The equation of state of the t–J model on the Lieb ladder

Spin-½ electrons move on an infinite one-dimensional lattice with sites A, B, C, D and E in each cell, and the operators c are projected so that no site is doubly occupied. Each cell's bonds, with the far end's cell offset in brackets, are of two types:
  α: A–C, B–D, C–A(1), D–B(1)
  β: A–E, B–E
Coordination numbers are 3 for A and B, and 2 for C, D and E.

  H = Σ_bonds [−t T_ij + J(S_i·S_j − (1/4) n_i n_j)],

with T_ij = Σ_σ (c†_iσ c_jσ + h.c.), n_i = n_i↑ + n_i↓ and S_i the spin at i. Here t = 1 and J = 0.4. Let e(n) be the ground-state energy per site at n electrons per site. What do bounds on it prove about the chemical potential, the charge gap at n = 2/5 and phase separation?

Bounds are rounded outwards (lower ones down, upper ones up), and the lines' intercepts down. Percentages come from the printed numbers.

Lower bounds come from Anderson's argument. In a symmetry-averaged state equivalent terms have equal means, so one cell of H − μ Σ n_i has the same mean as any cluster operator h with the same total coefficient for each type of term. That mean is at least the lowest level of h over all particle numbers. The equivalent sites are A ~ B and C ~ D. The coefficients are optimized on the sites C0 A1 B1 C1 E1, and then on A0 B0 C0 D0 E0 A1 B1 C1 D1 E1, there with T_ij and S_i·S_j allowed on further pairs, in 5 s a point. Sites are named by position, so B1 is site B of cell 1. Upper bounds are from matrix-product states of bond dimension up to 56. The gap between the two is given relative to the energy that the upper bound gains over uncorrelated sites, filled at random.

At n = 2/5, with sites numbered from 1 as listed, the coefficients on five sites, at μ = −0.67, round to
  h = −4(T_12 + T_24)/2 − 1.58 T_25 − 0.42 T_35 + 1.6(S_1·S_2 + S_2·S_4)/2 + 0.08 S_2·S_5 + 0.72 S_3·S_5 − 0.4(n_1 n_2 + n_2 n_4)/2 + 0.32 n_2 n_5 − 0.52 n_3 n_5 + 1.15 n_2 + 0.19 n_3 + 1.34(n_1 + n_4)/2 + 0.67 n_5.
With 0, 1, 2, … electrons the lowest levels are about 0.00, −2.35, −2.607, −2.596, −2.00, 1.41. The proved minimum gives e ≥ [−2.6071 − 0.67 × 2]/5 ≥ −0.790.

The table's other lower bounds, including all those on 10 sites, come from separate certificates that are not shown. Unless stated otherwise, what follows uses the better lower bound in each row. Each certificate holds at every density, as a line of slope μ below e(n).
n | lower bound, 5 sites | lower bound, 10 sites | upper bound | uncorrelated sites | gap | the better bound's line
1/10 | −0.245 | −0.245 | −0.234 | −0.001 | 4.7% | −0.001 − 2.449n
1/5 | −0.490 | −0.464 | −0.431 | −0.005 | 7.7% | −0.1 − 1.821n
3/10 | −0.676 | −0.615 | −0.582 | −0.011 | 5.8% | −0.175 − 1.468n
2/5 | −0.790 | −0.726 | −0.686 | −0.019 | 6.0% | −0.42 − 0.767n
1/2 | −0.838 | −0.777 | −0.731 | −0.030 | 6.6% | −0.597 − 0.361n
3/5 | −0.839 | −0.785 | −0.741 | −0.043 | 6.3% | −0.883 + 0.162n
7/10 | −0.781 | −0.732 | −0.696 | −0.059 | 5.7% | −1.297 + 0.807n
4/5 | −0.654 | −0.624 | −0.597 | −0.077 | 5.2% | −1.717 + 1.366n
9/10 | −0.488 | −0.474 | −0.455 | −0.097 | 5.3% | −1.88 + 1.562n
Exactly, e(0) = 0.

Since e is convex, its slopes on either side of n lie between those of any chords to a lower and a higher density. The best chords give:
  n = 1/10: μ ≥ (−0.245 − 0)/0.1 ≥ −2.45 and μ ≤ (−0.431 + 0.245)/0.1 ≤ −1.86
  n = 1/5: μ ≥ (−0.464 + 0.234)/0.1 ≥ −2.30 and μ ≤ (−0.582 + 0.464)/0.1 ≤ −1.18
  n = 3/10: μ ≥ (−0.615 + 0.431)/0.1 ≥ −1.84 and μ ≤ (−0.686 + 0.615)/0.1 ≤ −0.71
  n = 2/5: μ ≥ (−0.726 + 0.582)/0.1 ≥ −1.44 and μ ≤ (−0.741 + 0.726)/0.2 ≤ −0.07
  n = 1/2: μ ≥ (−0.777 + 0.686)/0.1 ≥ −0.91 and μ ≤ (−0.741 + 0.777)/0.1 ≤ 0.36
  n = 3/5: μ ≥ (−0.785 + 0.686)/0.2 ≥ −0.50 and μ ≤ (−0.696 + 0.785)/0.1 ≤ 0.89
  n = 7/10: μ ≥ (−0.732 + 0.741)/0.1 ≥ 0.09 and μ ≤ (−0.597 + 0.732)/0.1 ≤ 1.35
  n = 4/5: μ ≥ (−0.624 + 0.696)/0.1 ≥ 0.72 and μ ≤ (−0.455 + 0.624)/0.1 ≤ 1.69
  n = 9/10: μ ≥ (−0.474 + 0.597)/0.1 ≥ 1.23
The charge gap at n = 2/5, the jump of the slope, is at most −0.07 + 1.44 = 1.37. Chords cannot show that it is positive.

If two densities coexist, e is linear between them. That rules out these pairs, and any that enclose them:
  0 and 1/5: mixed with weights 1/2 and 1/2, they have energy at least −0.232, but e(1/10) ≤ −0.234;
  1/10 and 3/10: mixed with weights 1/2 and 1/2, they have energy at least −0.430, but e(1/5) ≤ −0.431;
  1/5 and 1/2: mixed with weights 2/3 and 1/3, they have energy at least −0.569, but e(3/10) ≤ −0.582;
  3/10 and 3/5: mixed with weights 2/3 and 1/3, they have energy at least −0.672, but e(2/5) ≤ −0.686;
  2/5 and 7/10: mixed with weights 1/3 and 2/3, they have energy at least −0.730, but e(3/5) ≤ −0.741;
  1/2 and 4/5: mixed with weights 1/3 and 2/3, they have energy at least −0.675, but e(7/10) ≤ −0.696;
  3/5 and 9/10: mixed with weights 1/3 and 2/3, they have energy at least −0.578, but e(4/5) ≤ −0.597.

At a given μ the density minimizes e − μn. A line a + sn and a trial value Φ of e − μn then require a + (s − μ)n ≤ Φ.
  At μ = −1.5 the state with n = 3/10 reaches −0.132, so n ≥ (−0.132 + 0.001)/(−2.449 + 1.5) ≥ 0.13 and n ≤ (−0.132 + 0.420)/(−0.767 + 1.5) ≤ 0.40.
  At μ = −1 the state with n = 2/5 reaches −0.286, so n ≥ (−0.286 + 0.175)/(−1.468 + 1) ≥ 0.23 and n ≤ (−0.286 + 0.597)/(−0.361 + 1) ≤ 0.49.
  At μ = 0 the state with n = 3/5 reaches −0.741, so n ≥ (−0.741 + 0.420)/(−0.767) ≥ 0.41 and n ≤ (−0.741 + 1.297)/0.807 ≤ 0.69.
  At μ = 1 the state with n = 4/5 reaches −1.397, so n ≥ (−1.397 + 0.883)/(0.162 − 1) ≥ 0.61 and n ≤ (−1.397 + 1.880)/(1.562 − 1) ≤ 0.86.